Ground state of a quantum tree with five Dirichlet ends

The wires are AC, FI, CO of length 1; AB, AD, DE, EF, EG, FH, CO, DO, GO, GO of length 2. On each, the Hamiltonian is −d²/dx². At an end marked O, ψ = 0. At the vertices A to I, ψ is continuous and its outgoing slopes add up to zero. Bound the lowest level λ₁.

Bounds are rounded outwards (lower ones down, upper ones up), and the tabulated energies are rounded up. Gaps come from the printed bounds.

The total length is 23, and cutting AB, EF, FH or FI would isolate a part from O, so rearrangement onto an interval with one free end gives λ₁ ≥ π²/2116 ≥ 0.00466.

The torsion function w solves −w″ = 1. Its vertex values, named after the vertices, obey Σ(own − neighbour's)/ℓ = Σℓ/2, summed over a vertex's wires, of lengths ℓ:

4A − B − 2C − D = 5
−A + B = 2
−2A + 5C = 4
−A + 3D − E = 6
−D + 3E − F − G = 6
−E + 4F − H − 2I = 5
−E + 3G = 6
−F + H = 2
−2F + 2I = 1

So (A, B, C, D, E, F, G, H, I) = (1812, 2240, 896, 2146, 3342, 5054, 1542, 5482, 5161)/214.

wire | ℓ | w, with x from the first end | maximum | ∫w | ∫w²
AB | 2 | 906/107 + 2x − x²/2 | 10.47 at B | 19.60 | 192.8
AC | 1 | 906/107 − 809x/214 − x²/2 | 8.467 at A | 6.41 | 42.6
AD | 2 | 906/107 + 381x/214 − x²/2 | 10.05 at x = 381/214 | 19.16 | 184.0
DE | 2 | 1073/107 + 406x/107 − x²/2 | 15.62 at E | 26.31 | 351.4
EF | 2 | 1671/107 + 5x − x²/2 | 23.62 at F | 39.90 | 806.7
EG | 2 | 1671/107 − 343x/107 − x²/2 | 15.62 at E | 23.49 | 287.7
FH | 2 | 2527/107 + 2x − x²/2 | 25.62 at H | 49.90 | 1245.7
FI | 1 | 2527/107 + x − x²/2 | 24.12 at I | 23.95 | 573.6
CO | 1 | 448/107 − 789x/214 − x²/2 | 4.187 at C | 2.18 | 6.2
CO | 2 | 448/107 − 117x/107 − x²/2 | 4.187 at C | 4.85 | 14.7
DO | 2 | 1073/107 − 859x/214 − x²/2 | 10.03 at D | 10.69 | 74.0
GO | 2 | 771/107 − 557x/214 − x²/2 | 7.206 at G | 7.87 | 39.7
GO | 2 | 771/107 − 557x/214 − x²/2 | 7.206 at G | 7.87 | 39.7

For a positive function, the least value of −w″/w is a lower bound (Barta), so λ₁ ≥ 1/max w ≥ 0.03903. As a trial state, w gives λ₁ ≤ ∫w/∫w² ≈ 242.2/3859, at most 0.06277.

A bound on λ₂ comes from the trace of the Green function. Between vertices it is the inverse R of the conductance matrix, and 107R has the lower triangle

A: 120
B: 120 334
C: 48 48 62
D: 50 50 20 110
E: 30 30 12 66 168
F: 30 30 12 66 168 382
G: 10 10 4 22 56 56 90
H: 30 30 12 66 168 382 56 596
I: 30 30 12 66 168 382 56 382 489

Setting ψ = 0 at all vertices lowers no level, and reduces Σ1/λₙ by T = Σℓ(Rᵤᵤ + Rᵤᵥ + Rᵥᵥ)/3 = (1148 + 230 + 560 + 688 + 1436 + 628 + 2720 + 1253 + 62 + 124 + 220 + 180 + 180)/321 = 3143/107. It leaves the lowest levels π²/4 and π²/4. So 1/λ₁ ≤ T + 4/π², or λ₁ ≥ 0.03358, and 1/λ₂ ≤ T + 8/π² − 1/0.06277, or λ₂ ≥ 0.0701.

With more digits, the energy of w is 242.1947/3858.981 ≈ 0.0627613, and its variance is 23/3858.981 − 0.0627613² ≈ 0.0020211. Temple's bound is 0.0627613 − 0.0020211/(0.0701 − 0.0627613), which leaves nothing. Each further step solves −v″ = w and replaces w by v. The table gives its energy and variance, and Temple's bound both with λ₂ ≥ 0.0701 and with λ₂ ≥ 0.183, which an exact count of levels proves.

step | upper | variance | lower, with 0.0701 | with 0.183 | smaller gap/upper | time so far
1 | 0.06277 | 0.0020211 | no bound | 0.04595 | 27% | <1 ms
2 | 0.056264 | 7.66×10⁻⁵ | 0.05072 | 0.05565 | 1.1% | 2 ms
3 | 0.055751 | 6.56×10⁻⁶ | 0.055293 | 0.055699 | 0.093% | 4 ms
4 | 0.055704672 | 5.95×10⁻⁷ | 0.0556633 | 0.0556999 | 0.0086% | 6 ms